Testing the harmonic approximation for a linear rotor in an axial field

(a) A linear rotor has H = L² + V with V = −2 cos²θ − 4 cos³θ, in units of its rotational constant. E₀ is its lowest energy. Let C be the estimate of E₀ from the harmonic approximation at the minimum of V. Prove or refute the claim E₀ ≥ C.
(b) As in (a), with V = −2 cos²θ − 10 cos³θ.
(c) As in (a), with V = −2 cos²θ − 16 cos³θ.

Bounds are rounded outwards (lower ones down, upper ones up), and in the proof C is rounded towards E₀. Gaps and percentages come from the rounded numbers as printed.

(a) The ground state has no node, so work among functions of θ alone. Here ∇²ψ = ψ″ + ψ′ cot θ, with weight sin θ. With c = cos θ ∈ [−1, 1], V = −4c³ − 2c².

V is least at θ = 0, where V ≈ −6 + 8θ², a 2-dimensional oscillator. So C = −6 + 2√8 = 4√2 − 6 > −0.35.

Take ψ = 1 + c, so that ψ′ = −sin θ. Averaging over the normalized measure, ⟨cⁿ⁺²⟩/⟨cⁿ⟩ = (n + 1)/(n + 3) and odd moments vanish, so ⟨c²⟩ = 1/3 and ⟨c⁴⟩ = 1/5. Then
  norm = ⟨c² + 2c + 1⟩ = 1/3 + 1 = 4/3
  kinetic = ⟨−c² + 1⟩ = −1/3 + 1 = 2/3
  potential = ⟨−4c⁵ − 10c⁴ − 8c³ − 2c²⟩ = −2 − 2/3 = −8/3
and E₀ ≤ (2/3 − 8/3)/(4/3) = −3/2 = −1.5. That is less than C, so the claim is false.

A valid lower bound. For real W(θ), integrating ‖ψ′ + Wψ‖² by parts gives H = A†A + U, with A = d/dθ + W and U = V + div W − W², where div W = W′ + W cot θ. As A†A ≥ 0, E₀ ≥ inf U, and a number lies under U if the difference can be written with no negative term. With W = (bc + a) sin θ, U = b²c⁴ + (2ab − 4)c³ + (a² − b² + 3b − 2)c² + (2a − 2ab)c − a² − b, and inf U is largest near a = 0.974 and b = 1.04. For W = (c + 1) sin θ,
  div W = 3c² + 2c − 1 and W² = −c⁴ − 2c³ + 2c + 1
  U = c⁴ − 2c³ + c² − 2
  U + 2 = c⁴ − 2c³ + c² = c²(1 − c)² ≥ 0
so E₀ ≥ −2.

So −2.00 ≤ E₀ ≤ −1.50, a gap of 12% of the zero-point energy (4.06). Numerically (uncertified) E₀ ≈ −1.937. On the same scale the lower bound misses it by 1.6%, and the upper by 11%. C ≈ −0.343 lies above the numerical E₀ by 39% of that scale.

(b) With c = cos θ ∈ [−1, 1], V = −10c³ − 2c².

V is least at θ = 0, where V ≈ −12 + 17θ², a 2-dimensional oscillator. So C = −12 + 2√17 > −3.76.

Take ψ = 1 + 5c + 5c², so that ψ′ = (−10c − 5) sin θ. Averaging over the normalized measure, ⟨cⁿ⁺²⟩/⟨cⁿ⟩ = (n + 1)/(n + 3) and odd moments vanish, so ⟨c²⟩ = 1/3, ⟨c⁴⟩ = 1/5 and ⟨c⁶⟩ = 1/7. Then
  norm = ⟨25c⁴ + 50c³ + 35c² + 10c + 1⟩ = 5 + 35/3 + 1 = 53/3
  kinetic = ⟨−100c⁴ − 100c³ + 75c² + 100c + 25⟩ = −20 + 25 + 25 = 30
  potential = ⟨−250c⁷ − 550c⁶ − 450c⁵ − 170c⁴ − 30c³ − 2c²⟩ = −550/7 − 34 − 2/3 = −2378/21
and E₀ ≤ (30 − 2378/21)/(53/3) = −1748/371 < −4.71. That is less than C, so the claim is false.

A valid lower bound. With W = ac sin θ, U = a²c⁴ − 10c³ + (−a² + 3a − 2)c² − a, and inf U is largest near a = 3.25. For W = (7c/2) sin θ,
  div W = 21c²/2 − 7/2 and W² = 49c²/4 − 49c⁴/4
  U = 49c⁴/4 − 10c³ − 15c²/4 − 7/2
  U + 241/40 = 49c⁴/4 − 10c³ − 15c²/4 + 101/40 = (c − 4/5)²[(49/4)(c + 96/245)² + 9257/4900] + (561/5000 − 14c/125) ≥ 0
so E₀ ≥ −241/40 > −6.03.

So −6.03 ≤ E₀ ≤ −4.71, a gap of 20% of the zero-point energy (6.65). Numerically (uncertified) E₀ ≈ −5.351. On the same scale the lower bound misses it by 10%, and the upper by 9.6%. C ≈ −3.754 lies above the numerical E₀ by 24% of that scale.

(c) With c = cos θ ∈ [−1, 1], V = −16c³ − 2c².

V is least at θ = 0, where V ≈ −18 + 26θ², a 2-dimensional oscillator. So C = −18 + 2√26 > −7.802.

Take ψ = 1 + 10c + 11c², so that ψ′ = (−22c − 10) sin θ. Averaging over the normalized measure, ⟨cⁿ⁺²⟩/⟨cⁿ⟩ = (n + 1)/(n + 3) and odd moments vanish, so ⟨c²⟩ = 1/3, ⟨c⁴⟩ = 1/5 and ⟨c⁶⟩ = 1/7. Then
  norm = ⟨121c⁴ + 220c³ + 122c² + 20c + 1⟩ = 121/5 + 122/3 + 1 = 988/15
  kinetic = ⟨−484c⁴ − 440c³ + 384c² + 440c + 100⟩ = −484/5 + 128 + 100 = 656/5
  potential = ⟨−1936c⁷ − 3762c⁶ − 2392c⁵ − 564c⁴ − 56c³ − 2c²⟩ = −3762/7 − 564/5 − 2/3 = −68344/105
and E₀ ≤ (656/5 − 68344/105)/(988/15) = −718/91 < −7.890. That is less than C, so the claim is false.

A valid lower bound. With W = ac sin θ, U = a²c⁴ − 16c³ + (−a² + 3a − 2)c² − a, and inf U is largest near a = 4.25. For W = 4c sin θ,
  div W = 12c² − 4 and W² = 16c² − 16c⁴
  U = 16c⁴ − 16c³ − 6c² − 4
  U + 81/8 = 16c⁴ − 16c³ − 6c² + 49/8 = 16(c² − c/2 − 5/12)² + (10/3)(c − 1)² + 1/72 ≥ 0
so E₀ ≥ −81/8 = −10.125.

So −10.125 ≤ E₀ ≤ −7.890, a gap of 26% of the zero-point energy (8.61). Numerically (uncertified) E₀ ≈ −9.3888. On the same scale the lower bound misses it by 8.6%, and the upper by 17%. C ≈ −7.8020 lies above the numerical E₀ by 18% of that scale.